Bounds from concavity in the t–J model on a chain with four-rings and four sites per cell at n = 1/4

Spin-½ electrons move on an infinite one-dimensional lattice with sites A, B, C and D in each cell, and the operators c are projected so that no site is doubly occupied. Each cell's bonds, with the far end's cell offset in brackets, are of five types:
  α: A–B
  β: A–D
  γ: C–D
  δ: A–A(1)
  ζ: B–D(1)
Coordination numbers are 4 for A, 2 for B, 1 for C, and 3 for D.

  H = Σ_bonds [−t T_ij + J(S_i·S_j − (1/4) n_i n_j)],

with T_ij = Σ_σ (c†_iσ c_jσ + h.c.), n_i = n_i↑ + n_i↓ and S_i the spin at i. Here t = 1 and J = 0.4. There are n = 1/4 electrons per site, or 1 per cell, and e is the ground-state energy per site. What do energy bounds at other values of J prove about w = ⟨∂H/∂J⟩ per site, in any ground state at J = 0.4?

Bounds on e and w are rounded outwards (lower ones down, upper ones up). Gaps come from the printed numbers.

Here w = 0.25⟨S_i·S_j on α bonds⟩ − 0.0625⟨n_i n_j on α bonds⟩ + 0.25⟨S_i·S_j on β bonds⟩ − 0.0625⟨n_i n_j on β bonds⟩ + 0.25⟨S_i·S_j on γ bonds⟩ − 0.0625⟨n_i n_j on γ bonds⟩ + 0.25⟨S_i·S_j on δ bonds⟩ − 0.0625⟨n_i n_j on δ bonds⟩ + 0.25⟨S_i·S_j on ζ bonds⟩ − 0.0625⟨n_i n_j on ζ bonds⟩, averaged over equivalent terms. The ground state at J = 0.4 is a trial state at any other J, so e(J) ≤ e(0.4) + (J − 0.4)w. A lower bound at a larger J therefore limits w from below, and one at a smaller J from above.

Lower bounds come from Anderson's argument. In a symmetry-averaged state equivalent terms have equal means, so one cell of H − μ Σ n_i has the same mean as any cluster operator h with the same total coefficient for each type of term. That mean is at least the lowest level of h over all particle numbers. The coefficients are optimized on the sites A0 B0 A1 C1 D1, and then on A0 B0 A1 B1 C1 D1 A2 C2 D2, there with T_ij and S_i·S_j allowed on further pairs, in 2 s a point. Sites are named by position, so B1 is site B of cell 1. Upper bounds are from matrix-product states of bond dimension up to 56. The gap between the two is given relative to the energy that the upper bound gains over uncorrelated sites, filled at random.

At J = 0.4, with sites numbered from 1 as listed, the coefficients on five sites, at μ = −1.61, round to
  h = −T_12 − T_35 − T_45 − T_13 − T_25 + 0.4 S_1·S_2 + 0.4 S_3·S_5 + 0.4 S_4·S_5 + 0.4 S_1·S_3 + 0.4 S_2·S_5 − 0.1 n_1 n_2 − 0.1 n_3 n_5 − 0.1 n_4 n_5 − 0.1 n_1 n_3 − 0.1 n_2 n_5 + 0.81 n_1 + 0.8 n_3 + 1.61 n_2 + 1.61 n_4 + 1.61 n_5.
With 0, 1, 2, … electrons the lowest levels are about 0.00, −0.941, −0.940, 0.39, 2.38, 5.06. The proved minimum gives e ≥ [−0.9406 − 1.61]/4 ≥ −0.6377.

At J = 0.8, the coefficients on five sites, at μ = −1.87, round to
  h = −T_12 − T_35 − T_45 − T_13 − T_25 + 0.8 S_1·S_2 + 0.8 S_3·S_5 + 0.8 S_4·S_5 + 0.8 S_1·S_3 + 0.8 S_2·S_5 − 0.2 n_1 n_2 − 0.2 n_3 n_5 − 0.2 n_4 n_5 − 0.2 n_1 n_3 − 0.2 n_2 n_5 + 0.92 n_1 + 0.95 n_3 + 1.87 n_2 + 1.87 n_4 + 1.87 n_5.
The levels are about 0.00, −0.763, −0.764, 0.62, 2.33, 4.72. The proved minimum gives e ≥ [−0.7644 − 1.87]/4 = −0.6586. A separate certificate, not shown, has less rounded coefficients, and its own minimum over all particle numbers gives −0.6585.

The table's other lower bounds, including all those on 9 sites, come from separate certificates that are not shown. Unless stated otherwise, what follows uses the better lower bound in each row.
J | lower bound, 5 sites | lower bound, 9 sites | upper bound | uncorrelated sites | gap
0 | −0.6201 | −0.5716 | – | – | –
0.1 | −0.6242 | −0.5756 | – | – | –
0.2 | −0.6285 | −0.5796 | −0.5516 | −0.0039 | 5.1%
0.3 | −0.6330 | −0.5839 | – | – | –
0.4 | −0.6377 | −0.5883 | −0.5592 | −0.0078 | 5.3%
0.6 | −0.6476 | −0.5979 | – | – | –
0.8 | −0.6585 | −0.6082 | −0.5765 | −0.0156 | 5.7%
1.2 | −0.6835 | −0.6311 | – | – | –
1.6 | −0.7139 | −0.6570 | – | – | –

The chords from J = 0.4 are:
  to 0: w ≤ (−0.5592 + 0.5716)/0.4 ≤ 0.031
  to 0.1: w ≤ (−0.5592 + 0.5756)/0.3 ≤ 0.055
  to 0.2: w ≤ (−0.5592 + 0.5796)/0.2 ≤ 0.102
  to 0.3: w ≤ (−0.5592 + 0.5839)/0.1 ≤ 0.247
  to 0.6: w ≥ (−0.5979 + 0.5592)/0.2 ≥ −0.194
  to 0.8: w ≥ (−0.6082 + 0.5592)/0.4 ≥ −0.123
  to 1.2: w ≥ (−0.6311 + 0.5592)/0.8 ≥ −0.090
  to 1.6: w ≥ (−0.6570 + 0.5592)/1.2 ≥ −0.082
So −0.082 ≤ w ≤ 0.031, from J = 1.6 and 0. The trial state has −0.040 (uncertified). With five sites the range is −0.129 to 0.153. The short chord to 0.6 is not the best, and over so small a step the gap 0.0291 amounts to 0.15 in w.

At J = 0.2 the best chords go to 1.6 and 0: w ≥ (−0.6570 + 0.5516)/1.4 ≥ −0.076 and w ≤ (−0.5516 + 0.5716)/0.2 ≤ 0.100, against −0.036 in the trial state.
At J = 0.8 the best chords go to 1.6 and 0: w ≥ (−0.6570 + 0.5765)/0.8 ≥ −0.101 and w ≤ (−0.5765 + 0.5716)/0.8 ≤ −0.006, against −0.047 in the trial state.
These two ranges overlap, so they do not prove that w changes at all. Concavity also fills in the table: e(0.5) is at least the average of −0.5883 and −0.5979, so at least −0.5931, and at most −0.5592 + 0.1 × (0.031) ≤ −0.5561.